Two-electron density-matrix bounds for HNPNH with P–N at 2.7 Å, (9e, 8o)

The model geometry is planar C2v, with these bond lengths in Å: each P–N 1.56; N1–H1, N2–H2 1.01. Angles: N2–P–N1 120°, H1–N1–P 120°. Dihedral: N2–P–N1–H1 180°. From there P–N1 and P–N2 are set to 2.7 Å, the pieces moving rigidly. H is the Coulomb Hamiltonian of 9 electrons in the 8 natural orbitals of a ²A₂ CASSCF/cc-pVDZ solution, with 11 inner orbitals (6 a₁, 1 b₁, 4 b₂) kept full. This finite model is defined by its integrals in double precision, and its lower bounds say nothing about the continuum.

Orbitals (C2v labels; main atomic weights):
1 (a₁): on P; P 3s 82%, N 2s 9%
2 (b₂): σ(P–N); N 2p 54%, P 3p 46%
3 (a₁): σ(P–N); N 2p 52%, P 3p 48%
4 (b₁): π(P–N); N 2p 50%, P 3p 50%
5 (a₂): nonbonding π; N 2p 100%
6 (b₁): π*(P–N); P 3p 51%, N 2p 49%
7 (a₁): σ*(P–N); P 3p 50%, N 2p 48%
8 (b₂): σ*(P–N); P 3p 53%, N 2p 46%

The determinant Φ with occupations |22221000⟩ and unpaired spins up lies at −450.1800 hartree. E is H's lowest doublet eigenvalue, in millihartree (mEh) from there, and −E will be called the correlation energy. How closely does each positivity condition bound E, and what does it forbid?

Energy bounds are rounded outwards (lower ones down, upper ones up). The gaps and percentages that follow come from the printed numbers, and are rounded down where marked ≥.

⟨H⟩ is linear in the one- and two-electron density matrices (the moments), so its minimum under conditions that every state obeys is a lower bound, here certified in interval arithmetic. The minimizing moments are called the optimum. With annihilators a, occupations n = a†a and their total N, ⟨B†B⟩ ≥ 0 for any linear combination B of monomials aa (D), a†a† (Q) or a†a (G). For aaa (T1) or a†aa (T2), the three-electron terms cancel in ⟨B†B + BB†⟩ ≥ 0. With S_z = S = 1/2, the sum rules are ⟨X(N↑ − 5)⟩ = ⟨X(N↓ − 4)⟩ = ⟨XS₊⟩ = 0 for X = 1 or a†a. They fix 10 ↑↑, 20 ↑↓ and 6 ↓↓ electron pairs, and 3, 12 and 6 hole pairs. The 804 distinct moments fill blocks of these sizes.
operators | A₁ | A₂ | B₁ | B₂
D, Q, ΔS_z = 0 | 18 | 14 | 16 | 16
D, Q, ΔS_z = ±1 | 5 | 7 | 8 | 8
G, ΔS_z = 0 | 36 | 28 | 32 | 32
G, ΔS_z = ±1 | 18 | 14 | 16 | 16
T1, ΔS_z = ±1/2 | 54 | 58 | 56 | 56
T1, ΔS_z = ±3/2 | 11 | 17 | 14 | 14
T2, ΔS_z = ±1/2 | 186 | 182 | 184 | 184
T2, ΔS_z = ±3/2 | 54 | 58 | 56 | 56

H couples Φ by V = 114 mEh to a function with occupations |22201200⟩ that lies Δ = 107 above it, so those two alone reach about Δ/2 − √(V² + Δ²/4) = −72. Full CI (582 ²A₂ functions) gives a state Ψ with the leading weights |22221000⟩ 0.180, |22201200⟩ 0.085, |22111110⟩ 0.083, |22211100⟩ 0.082, |22021020⟩ 0.059, |21121011⟩ 0.057 and occupations 1.998, 1.524, 1.282, 1.203, 1.000, 0.798, 0.719, 0.477. With such a weight, Φ may lie well above the Hartree–Fock determinant, which would make relative gaps look smaller. Another doublet lies only about 8.9 mEh higher, so an optimum may resemble a mixture of states more than Ψ. Ψ proves E ≤ −450.036 and is numerically exact, so a lower bound's gap to that is its own slack. Among cheaper upper bounds, CISD (70 functions) gives −305, CISDT (245 functions) gives −362 and CISDTQ (457 functions) gives −428, with excitations counted by orbital occupations.

In the ladder, Pauli caps each spin orbital at one electron. An eigenvalue is the least value of a condition's mean square over B with coefficients of norm 1, and the last column has those below −10⁻⁵ of the next two conditions, at each optimum.
conditions | E ≥ | gap | gap over −E | seconds | eigenvalues
D | −4057 | 3606.964 | 801% | 0.3 | Q −3.0, G −13
D+Pauli | −3955 | 3504.964 | 779% | 0.4 | Q −1.0, G −6.1
DQ | −1754 | 1303.964 | 290% | 0.4 | G −2.2, T1 −0.50
DG | −496.0 | 45.964 | 10% | 0.5 | Q −0.19, T1 −0.13
DQG | −463.60 | 13.564 | 3.0% | 0.6 | T1 −0.067, T2 −0.10
DQG+T1 | −455.28 | 5.244 | 1.2% | 1.3 | T2 −0.017
DQG+T2 | −451.387 | 1.351 | 0.30% | 9.4 | T1 −0.00070
DQG+T1+T2 | −451.329 | 1.293 | 0.29% | 9.7 | –

D alone lets orbital 2 [σ(P–N)] hold 3.58 electrons, and Pauli closes 2.8% of the D gap.

The D+Pauli optimum violates Q, for example on orbital 1 [on P]. For B = a†₁↑a†₁↓, B†B = (1−n₁↑)(1−n₁↓) = 1 − n₁↑ − n₁↓ + n₁↑n₁↓ has the mean 0.001 in Ψ, but −0.931 in that optimum. In all, Q closes 63% of the D+Pauli gap. Imposing this inequality alone gives E ≥ −3895, or 2.7% of the gain from Q.

The DQ optimum violates G, for example on orbitals 4 [π(P–N)], 5 [nonbonding π] and 6 [π*(P–N)]. Take B₁ = a†₄↓a₅↓ and B₂ = a†₆↓a₅↓.
rounded mean of | Ψ | DQ
B₁†B₁ = (1−n₄↓)n₅↓ = n₅↓ − n₄↓n₅↓ | 0.147 | −0.148
B₂†B₂ = n₅↓(1−n₆↓) = n₅↓ − n₅↓n₆↓ | 0.177 | −0.187
B₁†B₂ = −n₅↓a†₆↓a₄↓ | 0.002 | 0.667
The last column's −0.187 for B₂ is already impossible, and the cross term makes it worse. For B = B₁ − B₂, ⟨B†B⟩ = −0.148 − 0.187 − 2×0.667 = −1.669, against 0.320 in Ψ. In all, G closes 99% of the DQ gap. Imposing this 2×2 block alone gains next to nothing. All of G on these 3 orbitals gives E ≥ −1749, or 0.4% of the gain from G.

The DG optimum violates Q, for example on orbitals 1 [on P], 3 [σ(P–N)] and 7 [σ*(P–N)]. Take B₁ = a†₇↑a†₇↓, B₂ = a†₃↑a†₃↓ and B₃ = a†₁↑a†₁↓.
rounded mean of | Ψ | DG
B₁†B₁ = (1−n₇↑)(1−n₇↓) = 1 − n₇↑ − n₇↓ + n₇↑n₇↓ | 0.476 | 0.502
B₂†B₂ = (1−n₃↑)(1−n₃↓) = 1 − n₃↑ − n₃↓ + n₃↑n₃↓ | 0.195 | 0.144
B₃†B₃ = (1−n₁↑)(1−n₁↓) = 1 − n₁↑ − n₁↓ + n₁↑n₁↓ | 0.001 | 0.032
B₁†B₂ = a₇↓a₇↑a†₃↑a†₃↓ = a†₃↑a†₃↓a₇↓a₇↑ | −0.299 | −0.262
B₁†B₃ = a₇↓a₇↑a†₁↑a†₁↓ = a†₁↑a†₁↓a₇↓a₇↑ | −0.007 | −0.108
B₂†B₃ = a₃↓a₃↑a†₁↑a†₁↓ = a†₁↑a†₁↓a₃↓a₃↑ | 0.005 | −0.039
For B = B₁ + B₂ + B₃, the last column gives ⟨B†B⟩ = 0.502 + 0.144 + 0.032 − 2×0.262 − 2×0.108 − 2×0.039 = −0.140, against 0.070 in Ψ. In all, Q closes 70% of the DG gap. Imposing this 3×3 block alone gives E ≥ −495.2, or 2.5% of the gain from Q. All of Q on these 3 orbitals gives E ≥ −490.5, or 17% of that gain.

The DQG optimum violates T1, for example on orbitals 2, 3 [σ(P–N)] and 7, 8 [σ*(P–N)]. Take B₁ = a₈↓a₇↓a₂↓ and B₂ = a₈↓a₃↓a₂↓ (braces are anticommutators).
rounded mean of | Ψ | DQG
{B₁†, B₁} = n₂↓n₇↓n₈↓ + (1−n₂↓)(1−n₇↓)(1−n₈↓) = 1 − n₂↓ − n₇↓ − n₈↓ + n₂↓n₇↓ + n₂↓n₈↓ + n₇↓n₈↓ | 0.051 | 0.007
{B₂†, B₂} = n₂↓n₃↓n₈↓ + (1−n₂↓)(1−n₃↓)(1−n₈↓) | 0.039 | 0.005
{B₁†, B₂} = [n₂↓n₈↓ − (1−n₂↓)(1−n₈↓)]a†₇↓a₃↓ = −(1 − n₂↓ − n₈↓)a†₇↓a₃↓ | 0.005 | 0.035
In the last column the cross term's size exceeds the Cauchy–Schwarz limit √(0.007×0.005) = 0.006. For B = B₁ − B₂, ⟨B†B + BB†⟩ = 0.007 + 0.005 − 2×0.035 = −0.058, against 0.080 in Ψ. In all, T1 closes 61% of the DQG gap. Imposing this 2×2 block alone gives E ≥ −463.55, or 0.6% of the gain from T1. All of T1 on these 4 orbitals gives E ≥ −462.02, or 19% of that gain.

The DQG optimum violates T2, for example on orbitals 2 [σ(P–N)], 4 [π(P–N)], 6 [π*(P–N)] and 8 [σ*(P–N)]. Take B₁ = a†₆↑a₈↑a₂↑ and B₂ = a†₄↓a₈↓a₂↑.
rounded mean of | Ψ | DQG
{B₁†, B₁} = n₂↑(1−n₆↑)n₈↑ + (1−n₂↑)n₆↑(1−n₈↑) = n₆↑ − n₂↑n₆↑ + n₂↑n₈↑ − n₆↑n₈↑ | 0.114 | 0.024
{B₂†, B₂} = n₂↑(1−n₄↓)n₈↓ + (1−n₂↑)n₄↓(1−n₈↓) | 0.041 | 0.000
{B₁†, B₂} = −[n₂↑ + (1−n₂↑)]a†₄↓a†₈↑a₈↓a₆↑ = −a†₄↓a†₈↑a₈↓a₆↑ | −0.007 | −0.031
In the last column B₂ has a mean square of about zero, which by Cauchy–Schwarz leaves no room for such a cross term. For B = B₁ + B₂, ⟨B†B + BB†⟩ = 0.024 + 0.000 − 2×0.031 = −0.038, against 0.141 in Ψ. In all, T2 closes 90% of the DQG gap. Imposing this 2×2 block alone gains next to nothing. All of T2 on these 4 orbitals gives E ≥ −463.25, or 2.9% of the gain from T2.

The DQG+T1 optimum violates T2, for example on orbitals 1 [on P] and 4 [π(P–N)]. For B = a†₁↓a₄↑a₁↑, {B†, B} = n₁↑(1−n₁↓)n₄↑ + (1−n₁↑)n₁↓(1−n₄↑) = n₁↓ − n₁↑n₁↓ + n₁↑n₄↑ − n₁↓n₄↑ has the mean 0.0003 in Ψ, but −0.0009 in that optimum. In all, T2 closes 75% of the DQG+T1 gap. Imposing this inequality alone gains next to nothing. All of T2 on these 2 orbitals gives E ≥ −455.25, or 0.8% of the gain from T2.

The optima's moments, here and above, are uncertified. In this selection, n with no arrow counts both spins, and S is an orbital's spin.
rounded mean of | Ψ | DQG+T1+T2 | DQG+T1 | DQG | DQ
n₁ | 1.998 | 1.996 | 1.991 | 1.989 | 1.489
n₂ | 1.524 | 1.529 | 1.555 | 1.582 | 1.007
n₃ | 1.282 | 1.290 | 1.302 | 1.330 | 1.032
n₄ | 1.203 | 1.228 | 1.261 | 1.241 | 1.239
n₅ | 1.000 | 1.003 | 1.008 | 1.011 | 1.000
n₆ | 0.798 | 0.773 | 0.741 | 0.763 | 1.209
n₇ | 0.719 | 0.711 | 0.691 | 0.671 | 1.032
n₈ | 0.477 | 0.471 | 0.451 | 0.414 | 0.994
a†₆↑a†₆↓a₄↓a₄↑ | −0.316 | −0.310 | −0.314 | −0.242 | −0.035
a†₇↑a†₇↓a₃↓a₃↑ | −0.299 | −0.300 | −0.308 | −0.273 | 0.025
a†₈↑a†₈↓a₂↓a₂↑ | −0.261 | −0.260 | −0.271 | −0.288 | 0.096
S₄·S₆ | 0.082 | 0.077 | 0.066 | 0.044 | 0.030
S₃·S₇ | 0.078 | 0.074 | 0.065 | 0.073 | −0.257

So −451.329 ≤ E ≤ −450.036. CISD provably holds at least 305/463.60 ≥ 65.7% of the correlation energy by DQG, and 305/451.329 ≥ 67.5% by DQG+T1+T2.